Ground state of 22 particles with the Riesz repulsion 1/r² in a 2D quartic trap

22 identical classical particles move in 2 dimensions, each with the energy U = ρ⁴/4 at distance ρ from the centre. Each of the 231 pairs adds v = 1/r², with r the straight-line distance. Enclose the lowest energy E₀ over all configurations.

Bounds are rounded outwards (lower ones down, upper ones up). Gaps come from the printed bounds, and shares of the gap are rounded so that they add up.

The tangent in r² at r = 2.13 gives v ≥ 0.44082 − 0.048583r² (rounded outwards). As Σ_pairs r² ≤ 22 Σρ², each particle is left with U − 1.068826ρ² ≥ −1.1424, and E₀ ≥ 76.6. A regular 22-gon at ρ = 1.85 has the distances 0.527, 1.042, 1.537, 2, 2.423, 2.796, 3.113, 3.366, 3.55, 3.662, 3.7. Unrounded, they give v = 3.607, 0.9203, 0.4233, 0.2499, 0.1703, 0.1279, 0.1032, 0.08828, 0.07934, 0.07456, 0.07305, with U = 2.92838, so E₀ ≤ 193.8.

The best of 600 numerical descents (7 mirror lines), with its particles grouped by ρ, and with distances and energies from the unrounded positions:
particles | ρ | azimuths φ (°) | nearest r | ΣU | Σv within
1 | 0 | – | 1.033 | 0 | 0
7 | 1.033 | 26 77 129 180 231 283 334 | 0.897 | 1.994 | 13.117
14 | 1.84 to 1.95 | 0 26 51 77 103 129 154 180 206 231 257 283 309 334 | 0.849 | 45.027 | 31.486
Pairs between rows add 6.558 (1 with 2), 3.924 (1 with 3), 38.956 (2 with 3). The total, verified and rounded up, gives E₀ ≤ 141.062.

Let K(x, x′) = Σ_m K_m(ρ, ρ′) cos m(φ − φ′). If each K_m is a positive semidefinite form in a few functions of ρ, then Σ_ij K, with i = j included, is a sum of squares. Subtracting it and sharing the one-body terms among the pairs gives E₀ ≥ 231 min [v − 2K(x, x′) + W(x) + W(x′)] with W = [U − K(x, x)]/21. With functions adapted to the trial configuration above, a semidefinite program picks K at sampled positions, and the minimum is then bounded rigorously on small cells, and far out by the growth of U. Its dual, the relaxed optimum, is a pair distribution that no configuration need have. The table gives its (uncertified) particle count and mean ρ in zones cut midway between the rows above. Gaps are relative to 22a|v′(a)| = 61.0, with a = 0.849 the median nearest distance.
functions for m = 0, 1, … | relaxed optimum | lower bound | gap | seconds
3 2 1 1 1 | 0.73 at 0.31, 11.63 at 1.19, 9.64 at 1.8 | 115.5 | 42% | 6.6
4 3 2 2 2 1 1 | 0.21 at 0.2, 4.12 at 0.67, 17.67 at 1.73 | 130.2 | 18% | 7.1
6 4 4 3 3 2 2 2 1 1 1 | 0.92 at 0.24, 6.71 at 1, 14.37 at 1.87 | 138.96 | 3.4% | 10
8 6 6 5 5 4 4 3 3 3 2 2 1 1 1 1 | 1.04 at 0.07, 7.53 at 1.06, 13.43 at 1.91 | 140.856 | 0.34% | 17
10 8 8 7 7 7 6 6 5 5 4 4 4 3 3 2 2 2 2 1 1 1 | 1.01 at 0.01, 7.35 at 1.05, 13.64 at 1.9 | 140.919 | 0.23% | 46

A harmonic costs nothing on a thin ring where its own sum vanishes. On the trial's largest row, the unrounded angles give Σ_ij cos m(φ − φ′) = 0, 0, 0, 0, 0, 0, 0, 0, 0, 0, 0, 0, 0, 196 for m = 1 to 14. Of the best kernel's gap of 0.143 (with shares from unrounded values), 17% is the trial's Σ_ij K, led by m = 0 (16%). Passing from sampled positions to whole cells loses 68%, and the rest is pairs above the minimum.

The number n of particles with ρ < 1.4375 is 8 in the trial and 8.36 in the best kernel's relaxed optimum. Once n is fixed, pairs with two, one or no particles there can have separate minima. For n = 8 a new kernel gives 28 × 0.589033 + 112 × 0.608711 + 91 × 0.618778 ≥ 140.977. One more kernel is made for n = 0 to 7 together and one for n = 9 to 22 together (111 s in all), and each n takes the best bound from any kernel, the earlier ones included:
n | E, at least
0 to 5 | 142.074
6 | 141.716
7 | 141.333
8 | 140.977
9 | 141.029
10 | 141.255
11 to 22 | 141.475
Bounds above 141.062 rule out all but n = 8 and 9 for a ground state. In all, 140.977 ≤ E₀ ≤ 141.062, a gap of 0.14% against the tangent's 106%.